Delsarte–Yudin and Cohn–Woo three-point bounds for 84 particles on the sphere S¹³ with the logarithmic repulsion −ln r

N = 84 classical particles lie on the unit sphere in ℝ¹⁴, and r is the chord between two. The energy E sums −ln r over all 3486 pairs, and E₀ is its minimum.

Bounds are rounded outwards (lower ones down, upper ones up). The percentages that pairs and triples leave or close come from the printed bounds.

With t = x·y = 1 − r²/2, a pair has f(t) = −½ ln(2 − 2t). The zonal polynomials of S¹³ are P₁ = t, P₂ = (14t² − 1)/13, P₃ = (16t³ − 3t)/13, P₄ = (96t⁴ − 32t² + 1)/65, … By the addition theorem, each structure factor S_k = 1 + (1/42) Σ_pairs P_k(t) is a sum of squares. For h = Σ c_k P_k,
E = 3528 c₀ − 42 h(1) + Σ_pairs (f − h) + 42 Σ_(k≥1) c_k S_k,
so E₀ ≥ 3528 c₀ − 42 h(1) if h ≤ f and c₁, c₂, … ≥ 0.

Where should h touch f? The uniform moments are ⟨t^j⟩ = 0, 1/14, 0, 3/224, … If S₁ to S_m vanished, a particle's 83 partners would have Σ t^j = 84⟨t^j⟩ − 1 = −1, 5, −1, 1/8, … up to j = m. Rule m, the Gauss or Radau quadrature for these sums, puts w partners at each root t of a polynomial. As f's derivatives are nonnegative, its Hermite interpolant there is an h ≤ f. Each has c_k ≥ 0, and proves E₀ ≥ 42 Σ w f. The last column is the rule's own 1 + Σ w P_(m+1)(t), which no real configuration can make negative. All entries are calculated from the unrounded t and w.
m | polynomial | t (w) | f(t) | lower bound | S_(m+1)
1 | 83t + 1 | −0.012 (83) | −0.3526 | −1229.1 | −5.4
2 | (t + 1)(41t − 2) | −1 (4.81), 0.049 (78.19) | −0.6931, −0.3216 | −1196.2 | −4.7
3 | 69t² + 13t − 4 | −0.353 (28.31), 0.164 (54.69) | −0.4976, −0.2568 | −1181.616 | 0.52
At m = 4 the rule needs w = −0.71 at t = −1. Rule 3 has S₅ = 1.6, S₆ = 1.2, S₇ = 0.75, S₈ = 0.94, S₉ = 1.1, and nothing negative up to k = 16, so by duality those degrees add nothing.

For an explicit h of degree 3, round the nodes to −0.35, −0.35, 0.15, 0.15 (doubled where h is tangent). Calculated unrounded and shown to 6 decimals, f's divided differences are
order 0: −0.496626, −0.496626, −0.265314, −0.265314
order 1: 0.37037, 0.462624, 0.588235
order 2: 0.184506, 0.251224
order 3: 0.133434
h = −0.496626 + 0.37037(t + 0.35) + 0.184506(t + 0.35)² + 0.133434(t + 0.35)²(t − 0.15)
= −0.346846 + 0.50186t + 0.257895t² + 0.133434t³
= −0.328425 + 0.526879 P₁ + 0.239474 P₂ + 0.108416 P₃.
Here f − h = (t + 0.35)²(t − 0.15)² f⁽⁴⁾(ξ)/24 ≥ 0, h(1) = 0.546344 and E₀ ≥ −1181.63.

Could real particles follow rule 3? Call its shells A, B. The polynomials ℓ_a = Σ ℓ_ak P_k that are 1 on shell a and 0 on the others are 0.3178 − 1.9339 P₁, 0.6822 + 1.9339 P₁. Sums of their products would be uniform averages, so a pair in shell c, at t, would carry 84 Σ ℓ_ak ℓ_bk P_k(t)/n_k − ℓ_a(1)δ_bc − ℓ_b(1)δ_ac triangles with the other sides a and b, where n_k = 1, 14 counts harmonics. The table uses the unrounded t and ℓ.
ab on c | Gram determinant | count
AA on A | 0.539 | 3.801
AB on A | 0.765 | 23.512
BB on A | 0.802 | 31.175
AA on B | 0.765 | 12.173
AB on B | 0.802 | 16.14
BB on B | 0.928 | 37.547
The counts aren't all integers. About one particle, each of its B partners would see others at azimuthal cosines −0.39 (×16.14), 0.141 (×37.547), so (from the unrounded values) their structure factors on S¹² would start 0, 0, 0.18, 0.83, 1.5, 1.06.

For three distinct particles x, y, z let u = x·y, v = x·z, p = y·z − uv and q = (1 − u²)(1 − v²). The zonal polynomials of the azimuths about x become Q₀ = 1, Q₁ = p, Q₂ = (13p² − q)/12, Q₃ = (5p³ − pq)/4, Q₄ = (85p⁴ − 30p²q + q²)/56, Q₅ = (323p⁵ − 170p³q + 15pq²)/168, … Averaged over triples, M_k[i, j] = 82⟨u^i v^j Q_k⟩ + ⟨u^(i+j) (1 − u²)^k⟩ is positive semidefinite, by the same addition theorem, and the Gram determinant requires q ≥ p². A semidefinite program adds this up to total degree D, and interval arithmetic verifies its bound.
D | moments | nearest shells t (w) with w > 0.06, uncertified | lower bound | seconds
6 | 22 | −0.35 (28.3), 0.16 (54.7) | no gain | 0.2
8 | 40 | −0.35 (28.3), 0.16 (54.7) | no gain | 0.3
10 | 66 | −0.35 (28.3), 0.16 (54.7) | no gain | 0.5
12 | 101 | −0.35 (28.3), 0.16 (54.7) | no gain | 1.5

The best of 382 numerical descents has, numerically, 84 inequivalent sites, with t from −0.529 to 0.301. Its verified energy gives −1181.616 ≤ E₀ ≤ −1181.091. Random positions average −1138.55, so the correlation energy (the amount that the upper bound saves) is 42.54. Pairs alone leave 1.2% of the correlation energy. Triples close 0% of that at D = 6, 0% at D = 8, 0% at D = 10 and 0% at D = 12, leaving 1.2%.